How much frustration a ferromagnet on the triangle-decorated Union Jack lattice survives, J = (J₁, −1, −0.5, −1, −0.5)

Spins 1/2 sit on the infinite Union Jack lattice with an extra site joined to both ends of every bond. Its 2D cell has eight sites (A, B, C1, C2, D1 to D4), and A(1,0) is A shifted by (1,0) cells. Each cell's 18 bonds form five symmetry classes:
class 1, J₁ > 0: A–A(1,0), A–A(0,1) (original bonds, making a connected net)
class 2, J₂ = −1: A–C1, A–C1(−1,0), A–C2, A–C2(0,1) (making a connected net)
class 3, J₃ = −0.5: A–B, A–B(−1,0), A–B(0,1), A–B(−1,1) (original bonds, making a connected net)
class 4, J₄ = −1: A–D1, A–D2, A–D3, A–D4(−1,0) (making four-arm stars)
class 5, J₅ = −0.5: B–D1, B–D2(0,−1), B–D3(1,−1), B–D4 (making four-arm stars)
H = Σ J Sᵢ·Sⱼ counts each bond once, with ħ = 1. Bound J₁*, the largest J₁ at which the fully polarized state is a ground state.

Bounds are rounded outwards (lower ones down, upper ones up). Gaps come from the printed bounds.

Let p₁, p₂, p₃, p₄, p₅ average the singlet projector Π = 1/4 − S·S by class. A cell's energy exceeds the polarized state's by −2J₁p₁ + 4p₂ + 2p₃ + 4p₄ + 2p₅. Three spins obey aΠ₁₂ + bΠ₂₃ ≥ Π₁₃/(1/a + 1/b) for a, b > 0, like conductances in series. The path A–C1–A(1,0) spans a class-1 bond. Sharing each ferromagnetic coupling among that path's symmetry copies gives 1 to each of its two class-2 bonds. So J₁* ≥ 1/(2 × 1) = 1/2.

To test a magnon, tilt the spins by small angles proportional to u = 3, 0, 0, 0, 2, 2, 2, −2 on A, B, C1, C2, D1, D2, D3, D4, changing sign with each step along the first or second axis. A bond's Π is then proportional to (Δu)², and by class Σ(Δu)² is 2 × 6² = 72, 4 × 3² = 36, 4 × 3² = 36, 4 × 1² = 4 and 4 × 2² = 16. So J₁* ≤ (36 + 0.5 × 36 + 4 + 0.5 × 16)/72 = 11/12 < 0.917.

A search for compact bound states of two, three or four magnons found none that beats one magnon.

Spread the coefficients of −2J₁p₁ + 4p₂ + 2p₃ + 4p₄ + 2p₅ over a cluster to make an operator W, perhaps with added terms whose weights cancel over equivalent places. If W ≥ 0, then summing its symmetry copies shows that no state lies below the polarized one, so J₁* ≥ J₁. Here is one of 12 clusters tried with tuned weights, the best trade-off of bound and simplicity in its size range:
I, a class-3 bond with six of its 19 neighbours: A, B, A(1,0), A(0,−1), C1, C2, D4, D2(0,−1)
The table has the best J₁ at which a search by Newton's method certified each, to 0.001, with the number of free weights in brackets.
cluster | sites | equal weights | tuned weights | added pair terms | added four-site terms | gap relative to 0.917 | seconds
I | 8 | 0.766 | 0.916 (2) | none free | 0.916 (3) | 0.11% | 0.2

At J₁ = 0.91, number the sites of I from 1 to 8 and share out these weights evenly:
Π, class 1, total −1.82: −1.82 over 1–3, 1–4
Π, class 2, total 4: 2 over 1–5, 1–6; 2 over 3–5, 4–6
Π, class 3, total 2: 1.7 over 1–2; 0.3 over 2–3, 2–4
Π, class 4, total 4: 4 over 3–7, 4–8
Π, class 5, total 2: 2 over 2–7, 2–8
Interval Cholesky factorization proves W ≥ 0.0080 outside the polarized multiplet, where it vanishes, so J₁* ≥ 0.91. The table's 0.916 comes from a separate certificate at that J₁, with the weights tuned to seven decimals.

The best lower bound is the table's entry for I with tuned weights, whose certificate isn't printed. So 0.916 ≤ J₁* ≤ 0.917. The two sides are only 0.001 apart.